Landau levels with both Rashba and Dresselhaus coupling

An electron in the continuum plane has H = ½π² + 0.6(σ_xπ_y − σ_yπ_x) + ½(σ_xπ_x − σ_yπ_y) − 0.2σ_z, with π = p + (−y, x) for a field B = 2, Pauli matrices σ and ħ = m = e = 1. With n the Landau index, the parity (−1)ⁿσ_z is conserved. Enclose E, the lowest Landau level of parity +1.

Bounds, including intermediate ones, are rounded outwards (lower ones down, upper ones up). Relative gaps and percentages come from the printed numbers.

The state (n, σ_z) has energy 2(n + ½) − 0.2σ_z. The Rashba term joins (n, ↑) to (n + 1, ↓), with the squared element 2·2·0.6²(n + 1) = 1.44(n + 1). The Dresselhaus term joins (n, ↓) to (n + 1, ↑), with (n + 1). The sector is a chain with energies aᵢ and bonds bᵢ from i to i + 1:
i | n, spin | aᵢ | bᵢ²
0 | 0, ↑ | 0.8 | 1.44
1 | 1, ↓ | 3.2 | 2
2 | 2, ↑ | 4.8 | 4.32
3 | 3, ↓ | 7.2 | 4
4 | 4, ↑ | 8.8 | 7.2
5 | 5, ↓ | 11.2 | 6
6 | 6, ↑ | 12.8 | 10.08
7 | 7, ↓ | 15.2 | 8

Completing the square on the lowering operator leaves 1 − 0.2 − 0.72 = 0.08 for ↑ and 1 + 0.2 − 0.5 = 0.7 for ↓, so H ≥ 0.08.

Cutting the chain gives upper bounds. For lower bounds, Cauchy–Schwarz trades each bond b of the tail for shifts −w and −b²/w of its two sites. If the tail then stays above ε, there are at most as many levels below ε as negative pivots dᵢ = aᵢ − ε − bᵢ²/dᵢ₊₁.

Keep 3 sites, with w alternating between 0.72 and 0.51 from b₂ on. Site 3 becomes 7.2 − 0.51 − 4.32/0.72 ≥ 0.690, and site 4 becomes 8.8 − 0.72 − 4/0.51 ≥ 0.236. Every two sites these rise by 0 and 0.078. At ε = 0.216:
  d₂ = 4.584 − 0.72 ≈ 3.864
  d₁ = 2.984 − 2/3.864 ≈ 2.4664
  d₀ = 0.584 − 1.44/2.4664 ≈ 0.00015
With no negative pivots, E ≥ 0.216. The plain cut at ε = 0.232 has
  d₂ = 4.568
  d₁ = 2.968 − 2/4.568 ≈ 2.5302
  d₀ = 0.568 − 1.44/2.5302 ≈ −0.0011
With one negative pivot, E ≤ 0.232.

Keep 6 sites, with w alternating between 0.51 and 0.72 from b₅ on. Site 6 becomes 12.8 − 0.72 − 6/0.51 ≥ 0.3152941, and site 7 becomes 15.2 − 0.51 − 10.08/0.72 ≥ 0.6900000. Every two sites these rise by 0.078 and 0. At ε = 0.2174247:
  d₅ = 10.9825753 − 0.51 ≈ 10.4725753
  d₄ = 8.5825753 − 7.2/10.4725753 ≈ 7.89506532335
  d₃ = 6.9825753 − 4/7.89506532335 ≈ 6.4759297137
  d₂ = 4.5825753 − 4.32/6.4759297137 ≈ 3.9154896164
  d₁ = 2.9825753 − 2/3.9154896164 ≈ 2.4717834972
  d₀ = 0.5825753 − 1.44/2.4717834972 ≈ 0.0000000050
With no negative pivots, E ≥ 0.2174247. The plain cut at ε = 0.2174298 has
  d₅ = 10.9825702
  d₄ = 8.5825702 − 7.2/10.9826 ≈ 7.92699
  d₃ = 6.9825702 − 4/7.92699 ≈ 6.477965
  d₂ = 4.5825702 − 4.32/6.477965 ≈ 3.9156941
  d₁ = 2.9825702 − 2/3.9156941 ≈ 2.47180507
  d₀ = 0.5825702 − 1.44/2.47180507 ≈ −0.000000011
With one negative pivot, E ≤ 0.2174298.

In exact arithmetic, with gaps relative to the cyclotron energy 2:
sites | first w | lower | upper | relative gap | seconds
1 | 0.72 | 0.07 | 0.81 | 0.37 | 0.03
2 | 0.52 | 0.215 | 0.303 | 0.044 | 0.04
3 | 0.72 | 0.216 | 0.232 | 0.0080 | 0.04
4 | 0.51 | 0.2174 | 0.2186 | 6.0e-4 | 0.04
5 | 0.72 | 0.21741 | 0.21753 | 6.0e-5 | 0.05
6 | 0.51 | 0.2174247 | 0.2174298 | 2.6e-6 | 0.04
8 | 0.51 | 0.217424758 | 0.217424770 | 6.0e-9 | 0.04

The eigenstate's weights on sites 0 to 5 are about 0.7875, 0.1856, 0.0242, 0.0025, 1.6e-4 and 1.0e-5 (uncertified). They give ⟨σ_z⟩ ≈ 0.624. Second-order perturbation theory from site 0 gives 0.8 − 1.44/2.4 ≈ 0.2000, which is below the best lower bound by 0.87% of 2.

The first three levels of each parity:
parity | level | lower | upper
+1 | 1 | 0.21742 | 0.21743
+1 | 2 | 2.46702 | 2.46703
+1 | 3 | 4.41567 | 4.41568
−1 | 1 | 0.55296 | 0.55297
−1 | 2 | 2.30449 | 2.30450
−1 | 3 | 4.36678 | 4.36679
The ground level has parity +1, and the first gap lies between 0.33553 and 0.33555, against 0.4 without spin–orbit coupling.